Bound states of a waveguide junction with three leads

· · · A · · · ·
↑ · · B · C · ↑
D E F G H I J K
· L M N O · ↓ ·
· · · P · · · ·

The lettered columns are 5, 3, 3, 5, 3, 5, 5 and 4 wide, and the rows, from the top, 5, 4, 4, 5 and 4 high. Each arrow continues its row or column to infinity. With hard walls, bound the eigenvalues λₙ of −∇² below the continuum.

Bounds are rounded outwards (lower ones down, upper ones up). Gaps and binding energies come from the printed numbers.

The leads are 4 and 5 wide, so the continuum's edge is π²/25 = 0.3947842. Hersch's method gives each shared border its own number p, and adds p∫ψ² over that border to the energy on one side and −p∫ψ² on the other, which changes nothing in total. Each piece then separates into intervals with these Robin coefficients at their ends (∞ at walls), and λ₁ is at least the lowest piece's level. The table gives each interval's two coefficients and its ground state, with rounded constants and coordinates measured within the piece, and adds up the exact levels, each rounded down.

piece | x ends: ground state | y ends: ground state | level ≥
A | (∞, ∞): sin(πx/5) | (−0.52, ∞): sinh(0.514(5−y)) | 0.394 − 0.265 = 0.129
B | (∞, ∞): sin(πx/5) | (−0.51, 0.52): sinh(0.510(4−y) + 2.3) | 0.394 − 0.260 = 0.134
C | (∞, ∞): sin(πx/5) | (−0.53, ∞): sinh(0.513(4−y)) | 0.394 − 0.263 = 0.131
D | (∞, −0.45): sinh(0.439x) | (∞, 0.51): sin(0.574y) | −0.193 + 0.329 = 0.136
E | (0.45, −0.25): sinh(0.196x + 0.47) | (0.04, ∞): sin(0.417(4−y)) | −0.039 + 0.173 = 0.134
F | (0.25, −0.14): sin(0.0387x + 0.15) | (−0.05, ∞): sin(0.358(4−y)) | 0.001 + 0.128 = 0.129
G | (0.14, 0.26): cos(0.258x − 0.50) | (−0.03, 0.51): sin(0.249(4−y) + 0.45) | 0.066 + 0.062 = 0.128
H | (−0.26, 0.45): sinh(0.213(3−x) + 0.51) | (0.05, ∞): sin(0.422(4−y)) | −0.046 + 0.178 = 0.132
I | (−0.45, 0.44): cosh(0.450(5−x) + 2.2) | (∞, 0.53): sin(0.578y) | −0.203 + 0.334 = 0.131
J | (−0.44, 0.5): sinh(0.439(5−x) + 1.4) | (0.51, ∞): sin(0.574(4−y)) | −0.193 + 0.329 = 0.136
K | (−0.5, ∞): sinh(0.479(4−x)) | (∞, 0.7): sin(0.607y) | −0.230 + 0.368 = 0.138
L | (∞, −0.28): sin(0.227x) | (∞, −0.04): sin(0.286y) | 0.051 + 0.082 = 0.133
M | (0.28, −0.13): sin(0.109x + 0.37) | (∞, 0.05): sin(0.343y) | 0.011 + 0.117 = 0.128
N | (0.13, 0.28): cos(0.258x − 0.47) | (0.53, 0.03): sin(0.250y + 0.44) | 0.066 + 0.062 = 0.128
O | (−0.28, ∞): sin(0.227(3−x)) | (∞, −0.05): sin(0.279y) | 0.051 + 0.077 = 0.128
P | (∞, ∞): sin(πx/5) | (∞, −0.53): sinh(0.513y) | 0.394 − 0.263 = 0.131

The leads at D and J, with p = −0.51, have π²/25 − 0.51² ≥ 0.134 and the lead at K, with p = −0.7, has π²/16 − 0.7² ≥ 0.126. So λ₁ ≥ 0.126.

Cutting off a lead 1.5 widths down with a Robin wall of coefficient κ leaves a tail that costs at least its threshold minus κ². So λₙ is at least the smaller of that and the cut region's n-th level, which finite elements bound by Lehmann–Goerisch. The same functions, with tails that decay at the rate κ, give upper bounds. Binding is the edge minus the upper bound.

n | widest lead's κ | lower | upper | binding/edge | gap/binding
1 | 0.5037 | 0.140943 | 0.140945 | 64.3% | 0.00079%
2 | 0.3209 | 0.291719 | 0.291724 | 26.1% | 0.0049%
3 | 0.1721 | 0.365117 | 0.365138 | 7.51% | 0.071%
4 | 0.1455 | 0.373550 | 0.373580 | 5.37% | 0.14%

Neumann cuts at the arrows' tails (Robin ones in narrower leads) leave level 5 at or above 0.4113, so exactly four levels lie below the edge. The maps give the trial probabilities in percent (uncertified), with the sign of ψ, or ± where both signs matter.

n = 1, with under 1% in the leads:
 ·  ·  · <1  ·  ·  ·  ·
 ·  ·  ·  1  · <1  ·  ·
<1  2  9 26  3 <1 <1 <1
 ·  3 14 37  4  ·  ·  ·
 ·  ·  ·  1  ·  ·  ·  ·

n = 2, with under 1% in the leads (rounding makes the sum 98%):
  ·   ·   ·  <1   ·   ·   ·   ·
  ·   ·   ·  −1   ·  <1   ·   ·
 +1 +11 +14 ±11  −8  −1  <1  <1
  · +11 +20 ±13  −7   ·   ·   ·
  ·   ·   ·  <1   ·   ·   ·   ·

n = 3, with 7% in the leads:
  ·   ·   ·  −1   ·   ·   ·   ·
  ·   ·   · −10   ·  −2   ·   ·
 <1  −1  −3 −18  −3  −8  −8  −1
  ·  <1  +2 +27  +2   ·   ·   ·
  ·   ·   ·  +7   ·   ·   ·   ·

n = 4, with 29% in the leads:
  ·   ·   ·  −1   ·   ·   ·   ·
  ·   ·   ·  −5   ·  +3   ·   ·
 <1  <1  −1  −9  <1 +11 +28  +3
  ·  <1  +1  +6  +1   ·   ·   ·
  ·   ·   ·  +2   ·   ·   ·   ·